Choosing moments to bound the energy of a 16-site piece of the square lattice in the attractive Hubbard model

The sites, with one orbital each, lie on a square grid:

         1   2
 3   4   5   6   7   8
 9  10  11  12  13  14
        15  16

The 22 nearest-neighbour bonds are 1–2, 3–4–5–6–7–8, 9–10–11–12–13–14, 15–16, 1–5, 2–6, 3–9, 4–10, 5–11, 6–12, 7–13, 8–14, 11–15 and 12–16. The Hamiltonian is H = −t Σ hᵢⱼ + U Σ nᵢ↑nᵢ↓, where hᵢⱼ = Σσ (c†ᵢσ cⱼσ + h.c.) hops along a bond. Here t = 1 and U = −6, so energies are in units of t.

E₀ is the lowest energy of this finite lattice model with eight electrons. Which of 10 families of constraints raise a lower bound on it most?

Bounds are rounded outwards (lower ones down, upper ones up), and in the table of candidates, shares between 1.5% and 2% are rounded down. Unless stated otherwise, gaps and percentages come from the printed numbers.

The one-electron levels are ±3.095, ±2.284, ±1.751, ±1.738, ±0.785, ±0.523, ±0.356 and ±0.318, so eight free electrons close a shell below a gap of 0.953, at a total of −17.74. With the interaction, the best determinant found gives E₀ ≤ −28.525, and a matrix-product state of bond dimension 200 gives E₀ ≤ −30.230. Their difference, 1.705, serves as the correlation energy.

A ground state makes the matrix ⟨A†B⟩ positive semidefinite for A, B in any list of operators, and has ⟨A†(Σnᵢ − 8)⟩ = 0, so the least ⟨H⟩ under these conditions is a lower bound. The first list has 1, cᵢσ, nᵢ, nᵢ↑nᵢ↓, cᵢ↑cᵢ↓, the spins Sᵢ and their adjoints. Averaging over spin rotations and the four permutations of the sites that preserve H leaves 248 unknown moments, and the bound is −41.736, which up to rounding is the free value plus U for four pairs. No state has the optimal moments found. They make site 5 empty, single and double with probabilities p₀ = 0.710, p₁ = 0.000 and p₂ = 0.290, for which Cauchy–Schwarz limits √(⟨h₁₅⟩² + ⟨h₄₅⟩² + ⟨h₅₆⟩² + ⟨h₅,₁₁⟩²) to √(8p₁)(√p₀ + √p₂) = 0.00, yet they have √(0.903² + 0.616² + 0.888² + 0.486²) = 1.49.

At site 4 the equations of motion are
  [c₄↑, H] = −c₃↑ − c₅↑ − c₁₀↑ − 6n₄↓c₄↑,
  [n₄↓c₄↑, H] = −6n₄↓c₄↑ − (n₄↓c₃↑ − S⁻₄c₃↓ + c†₃↓c₄↑c₄↓) − (n₄↓c₅↑ − S⁻₄c₅↓ + c†₅↓c₄↑c₄↓) − (n₄↓c₁₀↑ − S⁻₄c₁₀↓ + c†₁₀↓c₄↑c₄↓).
They suggest some of these 10 candidates, each taken together with adjoints, spin-rotated images and i ↔ j:
- Hubbard operators: nᵢ↓cᵢ↑ on the 16 sites
- hops: Σσ c†ᵢσ cⱼσ on the 22 bonds
- spin-flip hops: c†ᵢ↑cⱼ↓ on the 22 bonds
- charge-dressed electrons: nᵢcⱼ↑ on the 22 bonds
- pair-dressed holes: c†ⱼ↓cᵢ↑cᵢ↓ on the 22 bonds
- spin-3/2 operators: S⁺ᵢcⱼ↓ on the 22 bonds
- distant pair dressings: c†ₖ↓cᵢ↑cᵢ↓ on the 30 pairs i, k two bonds apart
- distant hops: c†ᵢσ cₖσ′ on the 30 pairs i, k two bonds apart
- two-site density matrices: ρ ⪰ 0 on the 22 bonds
- stationarity conditions: ⟨[H, A†B]⟩ = 0, true of any eigenstate, for A and B of the form cᵢ↑ or nᵢ↓cᵢ↑

Each round tries every candidate left. The table gives the share of the remaining gap that it closes, and the best is kept. A row ends when its family is kept, and too large means over 3500 moments. Nothing tried in round 4 reaches 2%, so we stop there. Figures for sets whose bounds aren't printed use unrounded values.

candidate | round 1 | round 2 | round 3 | round 4
Hubbard operators | 87%
hops | 46% | 0% | 0% | 0%
spin-flip hops | 54% | 0% | 0% | 0%
charge-dressed electrons | 0% | 42%
pair-dressed holes | 0% | 13% | 38%
spin-3/2 operators | 0% | 0% | 0% | 0%
distant pair dressings | 0% | 11% | 17% | too large
distant hops | 24% | 0% | 0% | 1%
two-site density matrices | 43% | 14% | 1% | 0%
stationarity conditions | 0% | 1.8% | 1% | 1%

round | added | moments | largest block | seconds for the kept set | E₀ ≥ | gap/correlation energy
1 | Hubbard operators | 344 | 8 | 0.1 | −31.696 | 86%
2 | charge-dressed electrons | 882 | 19 | 1 | −31.076 | 50%
3 | pair-dressed holes | 1802 | 30 | 4.6 | −30.756 | 31%

The charge-dressed electrons work together with the Hubbard operators: they raise the bound by under 0.001 in round 1, but by 0.620 in round 2. Once the Hubbard operators are in, the gain from spin-flip hops falls from 6.168 to under 0.001. Leaving one family out of the final set multiplies its gap by 22 (Hubbard operators), 2.4 (charge-dressed electrons) and 1.61 (pair-dressed holes).

Here are some uncertified moments of the optima found, beside the symmetry-averaged trial state's.

moment | round 1 | round 2 | round 3 | trial state
⟨n₁⟩ | 0.336 | 0.297 | 0.341 | 0.356
⟨n₃⟩ | 0.366 | 0.342 | 0.377 | 0.387
⟨n₄⟩ | 0.594 | 0.626 | 0.593 | 0.592
⟨n₅⟩ | 0.704 | 0.735 | 0.689 | 0.665
⟨n₁↑n₁↓⟩ | 0.129 | 0.114 | 0.132 | 0.138
⟨n₃↑n₃↓⟩ | 0.142 | 0.134 | 0.149 | 0.152
⟨n₄↑n₄↓⟩ | 0.235 | 0.246 | 0.231 | 0.232
⟨n₅↑n₅↓⟩ | 0.279 | 0.287 | 0.265 | 0.257
⟨h₁₂⟩ | 0.451 | 0.357 | 0.409 | 0.420
⟨h₁₅⟩ | 0.585 | 0.544 | 0.560 | 0.553
⟨h₃₄⟩ | 0.591 | 0.547 | 0.550 | 0.562
⟨h₃₉⟩ | 0.498 | 0.418 | 0.456 | 0.468
⟨h₄₅⟩ | 0.621 | 0.632 | 0.577 | 0.462
⟨h₄,₁₀⟩ | 0.665 | 0.687 | 0.652 | 0.655
⟨h₅₆⟩ | 0.641 | 0.667 | 0.641 | 0.636

With the multipliers checked in interval arithmetic, the families kept give −30.756 ≤ E₀ ≤ −30.230. For other values of U, here is the bracket with the first list and Hubbard operators, and the share of it that one more family closes.

U | −8 | −2 | 1 | 2 | 4 | 8 | 16
E₀ ≤ | −36.828 | −20.383 | −16.842 | −16.156 | −15.209 | −14.213 | −13.436
E₀ ≥ | −38.244 | −20.865 | −16.946 | −16.464 | −15.927 | −15.464 | −15.152
hops | 0% | 0% | 0% | 0% | 0% | 0% | 0%
spin-flip hops | 0% | 0% | 0% | 0% | 0% | 0% | 0%
charge-dressed electrons | 43% | 44% | 44% | 39% | 34% | 32% | 32%
pair-dressed holes | 14% | 13% | 18% | 14% | 9% | 4% | 2%
spin-3/2 operators | 0% | 0% | 0% | 0% | 0% | 0% | 0%
distant pair dressings | 9% | 17% | 16% | 12% | 8% | 4% | 2%
distant hops | 0% | 0% | 0% | 0% | 0% | 0% | 0%
two-site density matrices | 12% | 16% | 13% | 10% | 7% | 4% | 3%
stationarity conditions | 2% | 1% | 1% | 2% | 2% | 3% | 3%